Two electrons in a prolate quantum dot

Two electrons in a trap with frequencies 1.2, 1.2 and 1 have the relative Hamiltonian H = p² + ¼[1.44(x² + y²) + z²] + λ/r on ℝ³, in oscillator units, with λ = 2. E₁ ≤ E₂ ≤ … are its triplet levels that are odd in z, with angular momentum 0 about that axis.

Bounds, including ρ, are rounded outwards (lower ones down, upper ones up). Gaps come from the printed numbers.

At λ = 0, the levels (i + ½) + 1.2(j + 1), with i odd and j = 0, 2, …, begin with 2.7 at (1, 0), 4.7 at (3, 0), 5.1 at (1, 2), 6.7 at (5, 0) and 7.1 at (3, 2). The tangent 2/r ≥ 3/2.34 − r²/2.34³ takes 0.3122 off each squared trap frequency, leaving modes 0.8293 and 1.0620. So E₁ ≥ 3.588 from 1.2821 + 1.5 × 0.8293 + 1 × 1.0620 and E₂ ≥ 5.246 from 1.2821 + 3.5 × 0.8293 + 1 × 1.0620.

Trial functions are rᵏ Y(l, m = 0) exp(−0.275r²), with θ the angle from the z axis and |l| ≤ k ≤ D. H sends rᵏ to [l(l + 1) − k(k + 1)]rᵏ⁻² + λrᵏ⁻¹ + (1.1k + 1.65)rᵏ + (0.0575 − 0.11 cos²θ)rᵏ⁺², and between l = 1, 3 and 5, cos²θ has diagonal 3/5, 23/45, 59/117 and couplings √(12/175) and √(400/6237).

Levels rise with λ, and if Eₙ₊₁ ≥ ρ, a state with mean η < ρ and variance σ² proves Eₙ ≥ η − σ²/(ρ − η). So start from E₅ ≥ 7.1, and raise λ while the Ritz value of E₄ (D = 28) stays under that.
λ | Ritz values just below η | η − σ²/(ρ − η) | from here on
0.9 | 3.18, 5.09, 5.49 | 7.0441 − (1.1×10⁻²⁵)/(7.1 − 7.0441) | E₄ ≥ 7.044

At λ = 2, take ρ = 7.044. On the lowest three Ritz vectors, each negative eigenvalue μ of H − ρ against (H − ρ)² gives one of Lehmann's lower bounds ρ + 1/μ, from E₃ down. E₁'s gap is relative to its Coulomb shift 1.04.
D | functions | E₃ | E₂ | E₁ | σ² for E₁ | gap | time
4 | 6 | [5.936, 5.973] | [5.525, 5.568] | [3.73703, 3.73726] | 0.00071 | 0.022% | 8 ms
6 | 12 | [5.95669, 5.95746] | [5.5402, 5.5414] | [3.7370800, 3.7370820] | 6.3×10⁻⁶ | 0.00019% | 9 ms
8 | 20 | [5.9572550, 5.9572637] | [5.540997, 5.541012] | [3.737080897, 3.737080909] | 3.8×10⁻⁸ | 1.2×10⁻⁶% | 10 ms
For E₁ alone, ρ = 5.246 would have served too. E₁'s trial state has weights 0.9909, 0.0091 in l = 1, 3, and under 0.0001 in each other l.